Closed-form bounds for a C₁₉H₁₃ radical with four hexagons in the Hubbard model

The molecule is C₁₉H₁₃, with the SMILES [CH2]c1cccc2ccc3cc4ccccc4cc3c12. Its 19 carbons, numbered in that order, have one π orbital each, and the 22 bonds are 1–2–…–19, 2–19, 6–19, 9–18 and 11–16. The Hamiltonian is H = −t Σ hᵢⱼ + U Σ nᵢ↑nᵢ↓, where hᵢⱼ = Σσ (c†ᵢσ cⱼσ + h.c.) hops along a bond. Here t = 1 and U = 6, so energies are in units of t.

We bracket E₀, the lowest energy of this finite lattice model with 19 π electrons, from the bond graph and its spectrum. Working figures are rounded, while bounds come from interval arithmetic.

Bounds are rounded outwards (lower ones down, upper ones up), and working figures to the nearest. Gaps and percentages come from the printed bounds.

The graph is bipartite, with the 10 atoms 1, 3, 5, 7, 9, 11, 13, 15, 17 and 19 on one sublattice and nine on the other, so by Lieb's theorem the ground state has spin 1/2. Its adjacency matrix A has one zero eigenvalue, and the others are ±x, where y = x² solves y⁹ − 22y⁸ + 199y⁷ − 968y⁶ + 2781y⁵ − 4868y⁴ + 5144y³ − 3110y² + 942y − 99 = 0. So x = 2.50325, 2.20408, 1.79224, 1.53628, 1.35150, 1.23055, 1, 0.87068 and 0.45232. Dropping the repulsion gives E₀ ≥ −2Σx ≥ −25.882.

Langer and Mattis's bound splits H − 28.5 by spin, into two copies of Tσ + 1.5Σsᵢ(nᵢσ − ½), where Tσ is one spin's hopping and sᵢ = 2nᵢ,−σ − 1 = ±1 is conserved. With s the diagonal matrix of those signs, each is at least −½tr√(A² + 2.25 − 1.5(As + sA)). Changing sign on one sublattice reverses only the last term, so by concavity it can be dropped:
E₀ ≥ 28.5 − tr√(A² + 2.25) ≈ 28.5 − 2(2.9183 + 2.6661 + 2.3371 + 2.1471 + 2.0190 + 1.9402 + 1.8028 + 1.7344 + 1.5667) − 1.5 = −11.2634, and the certified bound is E₀ ≥ −11.264.

Counting closed walks avoids the eigenvalues. From tr A² = 44, Jensen's inequality gives E₀ ≥ 28.5 − 19√(44/19 + 2.25) ≥ −12.099. The graph has 22 bonds, 32 two-bond paths, 46 three-bond paths, seven three-armed stars and four 6-cycles, so tr A⁴ = 2×22 + 4×32 = 172 and tr A⁶ = 2×22 + 12×32 + 6×46 + 12×7 + 12×4 = 836. The Gauss rule with these moments of y = x² has nodes at the roots of 37y² − 231y + 200, 1.0386 and 5.2047, with weights 13.1751 and 5.8249. It can only overestimate √(y + 2.25), whose fourth derivative is negative, so E₀ ≥ −11.297, which recovers 96% of the 0.835 that Jensen lost.

For upper bounds, let the two spins fill the negative levels of −A with opposite staggered potentials ±Δ. At Δ = 2.6, with ω = √(x² + Δ²), each eigenvalue ±x contributes −x²/ω to the hopping energy and Δ/ω to the total staggered moment.

x | eigenvalues | ω | x²/ω | Δ/ω
2.50325 | 2 | 3.6092 | 1.7362 | 0.7204
2.20408 | 2 | 3.4085 | 1.4253 | 0.7628
1.79224 | 2 | 3.1579 | 1.0172 | 0.8233
1.53628 | 2 | 3.0200 | 0.7815 | 0.8609
1.35150 | 2 | 2.9303 | 0.6233 | 0.8873
1.23055 | 2 | 2.8765 | 0.5264 | 0.9039
1.00000 | 2 | 2.7857 | 0.3590 | 0.9333
0.87068 | 2 | 2.7419 | 0.2765 | 0.9482
0.45232 | 2 | 2.6391 | 0.0775 | 0.9852
0.00000 | 1 | 2.6000 | 0.0000 | 1.0000

The hopping energy is −13.6458, and the moment per atom is m = 0.87635. Each atom's double occupancy is (1 − mᵢ²)/4, and uneven moments only lower the total, so this spin-density wave's repulsion is at most 28.5(1 − m²) ≈ 6.6123, and E₀ ≤ −7.033. A self-consistent unrestricted determinant reaches −7.055, with |n↑ − n↓| = 0.95 (1), 0.89 (3, 4, 5, 7, 8, 10, 12, 13, 14, 15, 17), 0.85 (19) and 0.84 (2, 6, 9, 11, 16, 18) on the atoms in brackets.

A product of singlets puts the six-electron ground state on the hexagons {2, 3, 4, 5, 6, 19} and {9, 10, 11, 16, 17, 18} (at most −2.6485 each) and the two-electron one on 7–8, 12–13 and 14–15 (3 − √13 = −0.6056 each), and leaves one electron on atom 1. The other seven bonds average to zero, so E₀ ≤ −7.113.

With the product of singlets, −11.264 ≤ E₀ ≤ −7.113, a gap of 58% of that state's binding energy from separate atoms. Redoing the closed-form constructions at other U gives:

U | E₀ ≥ | ≤ spin-density wave | ≤ product of singlets | gap to the best of these
0.5 | −23.756 | −23.513 | −19.847 | 1.0%
1 | −21.868 | −21.154 | −17.886 | 3.4%
2 | −18.710 | −16.519 | −14.527 | 13%
4 | −14.212 | −10.076 | −9.822 | 41%
8 | −9.236 | −5.369 | −5.512 | 68%
16 | −5.207 | −2.733 | −2.859 | 82%